A moment bootstrap for the spinless model with two repulsions on the checkerboard lattice at n = 1/2

Spinless fermions move on an infinite two-dimensional lattice with sites A and B in each cell. Each cell's bonds, with the far end's cell offset in brackets, are of three types:
  α (sides): A–B, A–B(1,0), B–A(0,1), A–B(1,−1), with t = 1, V = 1
  β (diagonals): A–A(1,0), B–B(0,1), with t = 0.5, V = 0.5
  γ (farther pairs): B–B(1,0), A–A(0,1), with t = 0, V = 0.75
Each site has eight bonds.

  H = Σ_bonds [−t T_ij + V q_i q_j],

with T_ij = c†_i c_j + h.c. and q_i = n_i − ½. There are n = 1/2 fermions per site, or 1 per cell, and e is the ground-state energy per site. Which families of operators raise the lower bound on e most?

Bounds on e are rounded outwards (lower ones down, upper ones up), and a tiny safety margin can shift even round values. Gaps and percentages come from the rounded bounds.

For any operators O_a, the matrix ⟨O_a† O_b⟩ is positive semidefinite. The expectation values (moments) of a ground state averaged over the symmetries of H obey this. So the least energy of all symmetric moments that do, and that have the given density, is a lower bound, which a sum of squares certifies. Sites are named by position, so B10 is site B of cell (1,0). The equation of motion
  [c(A11), H] = −0.5 [c(A01) + c(A21)] − [c(B10) + c(B11) + c(B20) + c(B21)] + 0.5 [q(A01) + q(A21)] c(A11) + 0.75 [q(A10) + q(A12)] c(A11) + [q(B10) + q(B11) + q(B20) + q(B21)] c(A11)
suggests which O to try.

Positive density matrices on single bonds, kept throughout, give e ≥ −3.3126. At that optimum the amplitudes g = ⟨c†_i c_j⟩ around a site have Σg² = 6 × 0.500² + 2 × 0.000² ≈ 1.500, above Pauli's limit ⟨n⟩(1 − ⟨n⟩) = 0.500 × 0.500 ≈ 0.250. Operators are taken from windows: those of radius 0 to 2, counted in bonds, around the site A00 hold 1, 9 and 25 sites. Taking as O every c_i and c†_i in the largest window gives −1.7009. With windows of radius 0, 1 and 2 this bound is −3.3126, −1.7571 and −1.7009.

Upper bounds come from trial states. Uncorrelated sites, filled at random, have energy 0. A Hartree–Fock state with about equal densities on all sites gives e ≤ −0.9660. Separate strips holding 17/20 of the bonds, in matrix-product states of bond dimension 50, give e ≤ −0.9104. A gap is the distance from a lower bound to −0.9660, relative to the energy 0.9660 gained over the uncorrelated sites.

Each round now tries every remaining family and keeps the best. One-site operators fill the window of radius 2, and the others that of radius 1, which has 20 bonds. Here a pair i, j is a bond; a triple i, j, k is any three connected sites; l is two bonds from i. Adjoints are included. The 6-site ρ is the density matrix of the sites A01 B01 A02 B10 A11 B11. A ground state also has ⟨[H, O]⟩ = 0, which is tried for number-conserving O of low degree whose equation needs no new moments. Trials above a size limit were skipped. Each entry is the rise of the rounded lower bound, in percent of the distance 0.7349 from −1.7009 to the upper bound, and 0 stands for anything under 0.05.
family | new moments at first | round 1 | round 2 | round 3
{n_i, c†_i c_j} | 104 | 86.4 | 1.1 | 0
c_i c_j | 31 | 78.2 | 0 | 0
q_i c_j | 154 | 89.1 | kept | kept
q_i q_j | 24 | 68.0 | 0 | 0
c†_i c_j c_k | 865 | 0 | not tried | not tried
q_i q_j c_k | 1008 | 87.8 | not tried | not tried
c_i c_l | 38 | 0 | 0 | 0
q_i c_l | 176 | 61.0 | 3.3 | kept
6-site ρ | 229 | 84.4 | 1.4 | 0.1
⟨[H, O]⟩ = 0 | 0 | no equations | 0 | 0
Most of what {n_i, c†_i c_j} offered in round 1 is also supplied by q_i c_j. Most of what 6-site ρ offered in round 1 is also supplied by q_i c_j.

In the ladder each row adds to those above it. The last columns are some uncertified means at one optimum. Sums and limits use their unrounded values.
added | moments | largest matrix | seconds for this solve alone | lower bound | gap | T_ij on α | q_i q_j on α | T_ij on β | q_i q_j on β | q_i q_j on γ | Σg² | Pauli's limit
bonds only | 7 | 2 | <0.1 | −3.3126 | 243% | 1.000 | −0.250 | 1.000 | −0.250 | −0.250 | 1.500 | 0.250
c_i | 24 | 25 | <0.1 | −1.7009 | 76% | 0.401 | −0.250 | 0.173 | −0.250 | −0.250 | 0.185 | 0.250
q_i c_j | 178 | 65 | 0.2 | −1.0459 | 8.3% | 0.392 | −0.064 | 0.177 | −0.036 | −0.034 | 0.176 | 0.250
q_i c_l | 346 | 97 | 0.5 | −1.0213 | 5.7% | 0.392 | −0.063 | 0.177 | −0.019 | −0.017 | 0.176 | 0.250
6-site ρ | 500 | 97 | 0.7 | −1.0203 | 5.6% | 0.394 | −0.062 | 0.175 | −0.016 | −0.018 | 0.177 | 0.250

From the bound −1.0203 after round 3, leaving out c_i costs 0.0760; q_i c_j costs 0.0533; q_i c_l costs 0.0151; 6-site ρ costs 0.0010.

The gap 0.0543 of the best bound splits among the terms of H by the difference of their uncertified means:
term | coefficient per site | mean in the bound | in the best trial state | part of the gap
T_ij on α bonds | −2 | 0.3940 | 0.3853 | 0.017
q_i q_j on α bonds | 2 | −0.0617 | −0.0375 | 0.048
T_ij on β bonds | −0.5 | 0.1747 | 0.2131 | −0.019
q_i q_j on β bonds | 0.5 | −0.0162 | −0.0112 | 0.003
q_i q_j on γ bonds | 0.75 | −0.0178 | −0.0112 | 0.005

Result: −1.0203 ≤ e ≤ −0.9660, a gap of 5.6%.